TM gap above band 4 of a rectangular photonic crystal of round rods, with plane group p2gg

Light in the plane of an infinite crystal obeys −∇²E = (2πν)² εE, for the field perpendicular to the plane, where ν is 1 over the vacuum wavelength. The cell is spanned by perpendicular vectors of lengths 1 and 1.5. With centres in fractional coordinates, ε = 12 in discs of radius 0.18 centred at (0.2, 0.3), (0.3, 0.8), (0.7, 0.2) and (0.8, 0.7); and ε = 1 elsewhere. Bound max ν₄(k) and min ν₅(k) over the Brillouin zone.

Bounds, including that on |k|, are rounded outwards (lower ones down, upper ones up). So are the percentages that bound gap/midgap, which come from the printed bounds on ν.

Wave vectors are listed in the reciprocal basis, so exp(2πi G·r) is periodic for integers G = (h, j), and |G|² = h² + (4/9)j². The discs fill f = 4×π×0.18²/1.5 ≈ 0.27143 of the cell. So ε has mean 3.986 and Fourier coefficients 11 × f F S, where F = 2J₁(x)/x at x = 2π|G| × radius, and S is the mean of exp(−2πi G·r) over the centres. These are the first few, with each entry calculated from unrounded values:

G | G² | x | F | S | coefficient
(0, 1) | 4/9 | 0.75 | 0.931 | 0 | 0
(1, 0) | 1 | 1.13 | 0.848 | 0 | 0
(1, 1) | 13/9 | 1.36 | 0.786 | −0.095 | −0.224
(0, 2) | 16/9 | 1.51 | 0.741 | −0.809 | −1.791
(1, 2) | 25/9 | 1.88 | 0.617 | 0.559 | 1.030
(2, 0) | 4 | 2.26 | 0.483 | −0.809 | −1.167
(0, 3) | 4 | 2.26 | 0.483 | 0 | 0

Write [g] for a function's matrix in the kept plane waves. Ritz's method, with [ε], gives upper bounds. By Cauchy–Schwarz, multiplication by a positive g is at least the operator that is [1/g]⁻¹ on those waves and 0 on the rest. Apply that to g = c − ε, with a constant c > 12. The omitted waves then decouple and see ε = c. So replacing [ε] by c − [1/g]⁻¹ gives lower bounds, so long as each omitted wave has |k + G|² ≥ cν².

Symmetry and time reversal leave 1/4 of the zone, a quadrilateral with corners Γ = (0, 0), Y = (0, 1/2), X = (1/2, 0) and S = (1/2, 1/2). There |k| ≤ 0.60093, so c = (least omitted |G| − 0.60093)²/0.61², rounded down, serves up to ν = 0.61. Where a coarse search puts the edges:

waves | next G² | c | ν₄ at (0, 3/8) | ν₅ at (1/4, 0) | time
15 | 4 | 5.26 | ≤ 0.390, no lower bound | ≤ 0.543, no lower bound | 5 ms
47 | 97/9 | 19.3 | [0.364, 0.377] | [0.455, 0.502] | 12 ms
133 | 256/9 | 60.1 | [0.3744, 0.3762] | [0.4874, 0.4928] | 40 ms
349 | 676/9 | 174 | [0.37570, 0.37605] | [0.4909, 0.4921] | 0.4 s

With 349 waves, the symmetry points and corners have:

k | vacuum ν² | ν₄ | ν₅
Γ | 0, 4/9 (×2), 1 (×2) | [0.373, 0.375] | [0.497, 0.499]
Y | 1/9 (×2), 1 (×2), 10/9 (×4) | [0.375, 0.376] | [0.547, 0.549]
X | 1/4 (×2), 25/36 (×4) | [0.319, 0.320] | [0.524, 0.526]
S | 13/36 (×4), 5/4 (×4) | [0.279, 0.280] | [0.568, 0.570]

The quadratic form is convex in k. So on a triangle, the top Ritz value in the centre's four lowest states is greatest at a corner, and bounds ν₄ from above. Five triangles give ν₄ ≤ 0.4004, as the worst cell keeps the better bound that the same test gave on a larger cell, from which it was cut:

corners | its ν there | bound kept from a larger cell
Γ, Y, (1/4, 1/4) | 0.3832, 0.3897, 0.3681 | –
Γ, (1/4, 0), (1/4, 1/4) | 0.3944, 0.3581, 0.3668 | –
(1/4, 0), X, (1/4, 1/4) | 0.3590, 0.3334, 0.3587 | –
(1/4, 1/4), Y, S | 0.3582, 0.4131, 0.3056 | 0.4004 on Γ, Y, S
(1/4, 1/4), X, S | 0.3624, 0.3437, 0.2960 | –

For ν₅, take the lower-bound form, replace it by its tangent in k at the centre, and add a large penalty, of rank four, on its own four lowest states there. The least eigenvalue is then at most ν₅², and concave in k, so it's least at a corner. Five triangles give ν₅ ≥ 0.4751:

corners | its ν there
Γ, Y, (1/4, 1/4) | 0.4751, 0.5353, 0.4949
Γ, (1/4, 0), (1/4, 1/4) | 0.4847, 0.4853, 0.4940
(1/4, 0), X, (1/4, 1/4) | 0.4845, 0.5092, 0.4967
(1/4, 1/4), Y, S | 0.5019, 0.5149, 0.5445
(1/4, 1/4), X, S | 0.4957, 0.5030, 0.5546

Now bisect the worst cell repeatedly, each half keeping its parent's bound if that is better.

triangles | max ν₄ ≤ | min ν₅ ≥ | gap/midgap ≥ | time
2 + 2 | 0.4254 | 0.4321 | 1.5% | 0.2 s
5 + 5 | 0.4004 | 0.4751 | 17.0% | 0.6 s
20 + 20 | 0.3789 | 0.4894 | 25.4% | 2.9 s
80 + 80 | 0.3762 | 0.4904 | 26.3% | 12 s

So 0.3762 < ν < 0.4904 has no TM mode. Conversely ν₄ ≥ 0.3758 at (0, 7/16) and ν₅ ≤ 0.4917 at (3/16, 0), which encloses both edges and limits the ratio to 26.8%. Before rounding, the cutoff's uncertainty in those two levels makes up 83% of the enclosures' combined width. Those two Ritz states hold 97% and 74% of their electric energy where ε = 12.

With 147 waves and other sizes:

radius | max ν₄ | min ν₅
0.15 | [0.405, 0.410] | [0.561, 0.571]
0.17 | [0.383, 0.386] | [0.509, 0.519]
0.19 | [0.365, 0.368] | [0.461, 0.469]
0.21 | [0.351, 0.355] | [0.419, 0.426]

Raising ε anywhere lowers every frequency, so 0.41 < ν < 0.419 stays free of TM modes even if each radius errs independently by up to 0.03.